The critical coupling of a finite-range well in three dimensions

(a) A particle in three dimensions has H = p² − λv, with ħ = 1, v = 1 + 3r² for r < 1 and v = 0 beyond. Enclose the coupling λ₁ above which it has a negative level.
(b) As in (a), with v = 1 + 3r³ in place of 1 + 3r².
(c) As in (a), with v = 1 + 3r⁴ in place of 1 + 3r².

Bounds are rounded outwards (lower ones down, upper ones up), and β is rounded up. Gaps and percentages come from the rounded numbers as printed.

(a) The lowest state f is radial. Here ∇²f = f″ + 2f′/r, with weight r². At zero energy f ∝ 1/r outside, so f′(1) = −f(1). Let G invert f ↦ −∇²f; here Grⁿ = (n + 3 − rⁿ⁺²)/((n + 2)(n + 3)). Then 1/λ₁ is the top eigenvalue of the positive Birman–Schwinger operator K = Gv. The trace of K is (Gv)(0) = 1/2 + 3/4 = 5/4, so λ₁ ≥ 4/5 = 0.8.

For f > 0 and g = Kf, −∇²g = vf, so Barta's inequality and the Rayleigh quotient of g give inf f/g ≤ λ₁ ≤ ∫vfg/∫vg². Integrals use ∫rⁿ = 1/(n + 3) with the weight.

With f = 1, vf = 1 + 3r² and g = (1/60)h, where h = 75 − 10r² − 9r⁴.
  (75 − 10r² − 9r⁴)(f/g − 4/5) = 8r² + 36r⁴/5 ≥ 0
  ∫vfh = 25 + 43 − 39/7 − 3 = 416/7
  ∫vh² = 1875 + 3075 − 5750/7 − 1190/3 + 621/11 + 243/13 = 11432576/3003
So λ₁ ≥ 4/5 = 0.8 and λ₁ ≤ 60·(416/7)/(11432576/3003) = 83655/89317 < 0.93661.

By the trace, K's other eigenvalues are at most 5/4 − 89317/83655 ≤ 0.19 = β. This f has ∫vf² = 1/3 + 3/5 = 14/15, and Temple's inequality for K gives λ₁ ≥ (∫vfg − β∫vf²)/(∫vg² − β∫vfg) = (104/105 − 0.19·(14/15))/(714536/675675 − 0.19·(104/105)) > 0.93537.

So 0.93537 ≤ λ₁ ≤ 0.93661, a gap of 0.13% of λ₁ itself. Numerically (uncertified) λ₁ ≈ 0.936165. On the same scale the lower bounds 0.80000, 0.80000 and 0.93537 miss it by 15%, 15% and 0.085%, and the upper by 0.048%.

(b) The trace of K is (Gv)(0) = 1/2 + 3/5 = 11/10, so λ₁ ≥ 10/11 > 0.90909.

With f = 1, vf = 1 + 3r³ and g = (1/30)h, where h = 33 − 5r² − 3r⁵.
  (33 − 5r² − 3r⁵)(f/g − 10/11) = 50r²/11 + 30r⁵/11 ≥ 0
  ∫vfh = 11 − 1 + 33/2 − 9/4 − 9/11 = 1031/44
  ∫vh² = 363 − 66 + 1089/2 + 25/7 − 297/2 + 21/2 − 54 + 99/13 + 27/16 = 964417/1456
So λ₁ ≥ 10/11 > 0.90909 and λ₁ ≤ 30·(1031/44)/(964417/1456) < 1.06127.

By the trace, K's other eigenvalues are at most 11/10 − 10608587/11258520 ≤ 0.16 = β. This f has ∫vf² = 1/3 + 1/2 = 5/6, and Temple's inequality for K gives λ₁ ≥ (∫vfg − β∫vf²)/(∫vg² − β∫vfg) = (1031/1320 − 0.16·(5/6))/(964417/1310400 − 0.16·(1031/1320)) > 1.06010.

So 1.06010 ≤ λ₁ ≤ 1.06127, a gap of 0.11% of λ₁ itself. Numerically (uncertified) λ₁ ≈ 1.060840. On the same scale the lower bounds 0.90909, 0.90909 and 1.06010 miss it by 14%, 14% and 0.070%, and the upper by 0.041%.

(c) The trace of K is (Gv)(0) = 1/2 + 1/2 = 1, so λ₁ ≥ 1.

With f = 1, vf = 1 + 3r⁴ and g = (1/42)h, where h = 42 − 7r² − 3r⁶.
  (42 − 7r² − 3r⁶)(f/g − 1) = 7r² + 3r⁶ ≥ 0
  ∫vfh = 14 − 7/5 + 18 − 8/3 − 9/13 = 5312/195
  ∫vh² = 588 − 588/5 + 763 − 224 + 189/11 − 756/13 + 9 + 27/19 = 13297664/13585
So λ₁ ≥ 1 and λ₁ ≤ 42·(5312/195)/(13297664/13585) < 1.16885.

By the trace, K's other eigenvalues are at most 1 − 103888/121429 ≤ 0.15 = β. This f has ∫vf² = 1/3 + 3/7 = 16/21, and Temple's inequality for K gives λ₁ ≥ (∫vfg − β∫vf²)/(∫vg² − β∫vfg) = (2656/4095 − 0.15·(16/21))/(3324416/5990985 − 0.15·(2656/4095)) > 1.16760.

So 1.16760 ≤ λ₁ ≤ 1.16885, a gap of 0.11% of λ₁ itself. Numerically (uncertified) λ₁ ≈ 1.168403. On the same scale the lower bounds 1.00000, 1.00000 and 1.16760 miss it by 14%, 14% and 0.069%, and the upper by 0.038%.